Bound states of a waveguide dead end with one lead

· · · A · · · ·
· · · B C · · ·
· · D E F G H I
· · J K L M · N
· O P Q R S · ·
← T · U · · · ·
· V · · · · · ·

A to V are unit squares. The arrow continues its row or column to infinity. With hard walls, bound the eigenvalues λₙ of −∇² below the continuum.

Bounds are rounded outwards (lower ones down, upper ones up). Gaps and binding energies come from the printed numbers.

The lead is 1 wide, so the continuum's edge is π² = 9.869604. Hersch's method gives each shared border its own number p, and adds p∫ψ² over that border to the energy on one side and −p∫ψ² on the other, which changes nothing in total. Each piece then separates into intervals with these Robin coefficients at their ends (∞ at walls), and λ₁ is at least the lowest piece's level. The table gives each interval's two coefficients and its ground state, with rounded constants and coordinates measured within the piece, and adds up the exact levels, each rounded down.

piece | x ends: ground state | y ends: ground state | level ≥
A | (∞, ∞): sin(πx) | (−2.93, ∞): sinh(2.91(1−y)) | 9.86 − 8.49 = 1.37
B | (∞, 0.13): sin(1.65x) | (−1.27, 2.93): sinh(1.17(1−y) + 0.42) | 2.72 − 1.37 = 1.35
C | (−0.13, ∞): sin(1.48(1−x)) | (−1.27, ∞): sinh(0.925(1−y)) | 2.20 − 0.86 = 1.34
D | (∞, −1.17): sinh(0.726x) | (−0.27, ∞): sin(1.38(1−y)) | −0.53 + 1.89 = 1.36
E | (1.17, 0): cos(0.910(1−x)) | (−0.25, 1.27): sin(0.721(1−y) + 0.52) | 0.82 + 0.51 = 1.33
F | (0, 1.12): cos(0.896x) | (−0.23, 1.27): sin(0.742(1−y) + 0.53) | 0.80 + 0.54 = 1.34
G | (−1.12, 2.91): sinh(0.970(1−x) + 0.35) | (−0.09, ∞): sin(1.51(1−y)) | −0.95 + 2.28 = 1.33
H | (−2.91, 2.21): cosh(2.91(1−x) + 0.99) | (∞, ∞): sin(πy) | −8.49 + 9.86 = 1.37
I | (−2.21, ∞): sinh(2.15(1−x)) | (2.93, ∞): sin(2.45(1−y)) | −4.63 + 5.98 = 1.35
J | (∞, −0.71): sin(0.906x) | (0.29, 0.27): cos(0.731y − 0.38) | 0.82 + 0.53 = 1.35
K | (0.71, 0.02): cos(0.771x − 0.74) | (0.57, 0.25): cos(0.864y − 0.58) | 0.59 + 0.74 = 1.33
L | (−0.02, 0.76): cos(0.759x + 0.026) | (0.63, 0.23): cos(0.878y − 0.62) | 0.57 + 0.77 = 1.34
M | (−0.76, ∞): sin(0.828(1−x)) | (0.72, 0.09): cos(0.826y − 0.72) | 0.68 + 0.68 = 1.36
N | (∞, ∞): sin(πx) | (∞, −2.93): sinh(2.91y) | 9.86 − 8.49 = 1.37
O | (∞, −2.08): sinh(2.01x) | (2.16, ∞): sin(2.32(1−y)) | −4.03 + 5.38 = 1.35
P | (2.08, −0.9): sinh(0.708x + 0.35) | (∞, −0.29): sin(1.36y) | −0.51 + 1.85 = 1.34
Q | (0.9, 0.24): cos(0.982x − 0.74) | (2.93, −0.57): sin(0.618y + 0.21) | 0.96 + 0.38 = 1.34
R | (−0.24, 0.81): cos(0.561x + 0.40) | (∞, −0.63): sin(1.02y) | 0.31 + 1.03 = 1.34
S | (−0.81, ∞): sin(0.741(1−x)) | (∞, −0.72): sin(0.891y) | 0.54 + 0.79 = 1.33
T | (2.92, ∞): sin(2.44(1−x)) | (2.93, −2.16): sinh(2.15y + 0.94) | 5.97 − 4.63 = 1.34
U | (∞, ∞): sin(πx) | (∞, −2.93): sinh(2.91y) | 9.86 − 8.49 = 1.37
V | (∞, ∞): sin(πx) | (∞, −2.93): sinh(2.91y) | 9.86 − 8.49 = 1.37

The lead at T, with p = −2.92, has π² − 2.92² ≥ 1.34. So λ₁ ≥ 1.33.

Cutting off a lead 1.5 widths down with a Robin wall of coefficient κ leaves a tail that costs at least its threshold minus κ². So λₙ is at least the smaller of that and the cut region's n-th level, which finite elements bound by Lehmann–Goerisch. The same functions, with tails that decay at the rate κ, give upper bounds. Binding is the edge minus the upper bound.

n | κ | lower | upper | binding/edge | gap/binding
1 | 2.906 | 1.42272 | 1.42273 | 85.6% | 0.00012%
2 | 2.552 | 3.35259 | 3.35268 | 66.0% | 0.0014%
3 | 2.502 | 3.60653 | 3.60656 | 63.5% | 0.00048%
4 | 1.979 | 5.95020 | 5.95028 | 39.7% | 0.0020%
5 | 1.946 | 6.08102 | 6.08118 | 38.4% | 0.0042%
6 | 1.785 | 6.68210 | 6.68216 | 32.3% | 0.0019%
7 | 1.48 | 7.67701 | 7.67736 | 22.2% | 0.016%
8 | 1.06 | 8.74487 | 8.74526 | 11.4% | 0.035%
9 | 0.6265 | 9.47677 | 9.47688 | 3.98% | 0.028%
10 | 0.5024 | 9.61694 | 9.61702 | 2.56% | 0.032%

Neumann cuts at the arrows' tails leave level 11 at or above 10.19, so exactly ten levels lie below the edge. The maps give the trial probabilities in percent (uncertified), with the sign of ψ, or ± where both signs matter.

n = 1, with under 1% in the lead:
 ·  · <1  ·  ·  ·  ·
 ·  ·  1  1  ·  ·  ·
 ·  2 13 13  2 <1 <1
 ·  5 21 21  5  · <1
<1  2  7  6  1  ·  ·
<1  · <1  ·  ·  ·  ·
<1  ·  ·  ·  ·  ·  ·

n = 2, with under 1% in the lead:
  ·   ·  <1   ·   ·   ·   ·
  ·   ·  −1  −2   ·   ·   ·
  ·  +3  ±2 −12  −7  <1  <1
  · +14 +15 −10 −11   ·  <1
 <1  +8 +12  ±1  −2   ·   ·
 <1   ·  <1   ·   ·   ·   ·
 <1   ·   ·   ·   ·   ·   ·

n = 3, with under 1% in the lead:
  ·   ·  <1   ·   ·   ·   ·
  ·   ·  +9  +7   ·   ·   ·
  ·  +3 +22 +11  <1  <1  <1
  ·  ±1  ±4 −10  −6   ·  <1
 <1  −1  −8 −13  −5   ·   ·
 <1   ·  <1   ·   ·   ·   ·
 <1   ·   ·   ·   ·   ·   ·

n = 4, with under 1% in the lead:
  ·   ·  +1   ·   ·   ·   ·
  ·   · +13 +10   ·   ·   ·
  ·  −7  ±6  ±5  −7  <1  <1
  · −11  ±6  ±4  −7   ·  <1
 <1  <1 +14  +8  <1   ·   ·
 <1   ·  +1   ·   ·   ·   ·
 <1   ·   ·   ·   ·   ·   ·

n = 5, with under 1% in the lead:
  ·   ·  <1   ·   ·   ·   ·
  ·   ·  <1  +2   ·   ·   ·
  ·  −3  −8 +10 +14  +1  <1
  ·  ±5  ±6  ±6  ±4   ·  <1
 +2 +18 +10  −6  −3   ·   ·
 +1   ·  +1   ·   ·   ·   ·
 <1   ·   ·   ·   ·   ·   ·

n = 6, with under 1% in the lead:
  ·   ·  +1   ·   ·   ·   ·
  ·   · +10  +4   ·   ·   ·
  ·  +5  ±5  −7  <1  <1  <1
  ·  +6 −10 ±12 +11   ·  <1
 +1  +3  ±1  +7 +16   ·   ·
 +1   ·  <1   ·   ·   ·   ·
 <1   ·   ·   ·   ·   ·   ·

n = 7, with 13% in the lead:
  ·   ·  <1   ·   ·   ·   ·
  ·   ·  <1  <1   ·   ·   ·
  ·  <1  ±1  ±1  −2  <1  <1
  ·  ±1  ±1  +2  −1   ·  <1
+19  +3  −2  <1  <1   ·   ·
+49   ·  <1   ·   ·   ·   ·
 +5   ·   ·   ·   ·   ·   ·

n = 8, with 3% in the lead:
  ·   ·  <1   ·   ·   ·   ·
  ·   ·  <1  <1   ·   ·   ·
  ·  +5  ±4  ±3 +16  +9  +5
  ·  ±5  ±1  −5  ±3   ·  +1
 −2 −12 +11  ±4  −1   ·   ·
 +7   ·  +2   ·   ·   ·   ·
 +1   ·   ·   ·   ·   ·   ·

n = 9, with under 1% in the lead:
  ·   ·  +1   ·   ·   ·   ·
  ·   ·  +4  +1   ·   ·   ·
  ·  −3  −3  −2  ±1 +17 +37
  ·  ±1  +4  +2  <1   · +11
 <1  ±1  −8  −1  <1   ·   ·
 <1   ·  −3   ·   ·   ·   ·
 <1   ·   ·   ·   ·   ·   ·

n = 10, with 2% in the lead:
  ·   ·  +4   ·   ·   ·   ·
  ·   · +14  +5   ·   ·   ·
  ·  ±1 −11  −5  +1  −4 −11
  ·  +3  +9  +3  ±1   ·  −4
 −2  −6  ±6  −2  −3   ·   ·
 +1   ·  −2   ·   ·   ·   ·
 <1   ·   ·   ·   ·   ·   ·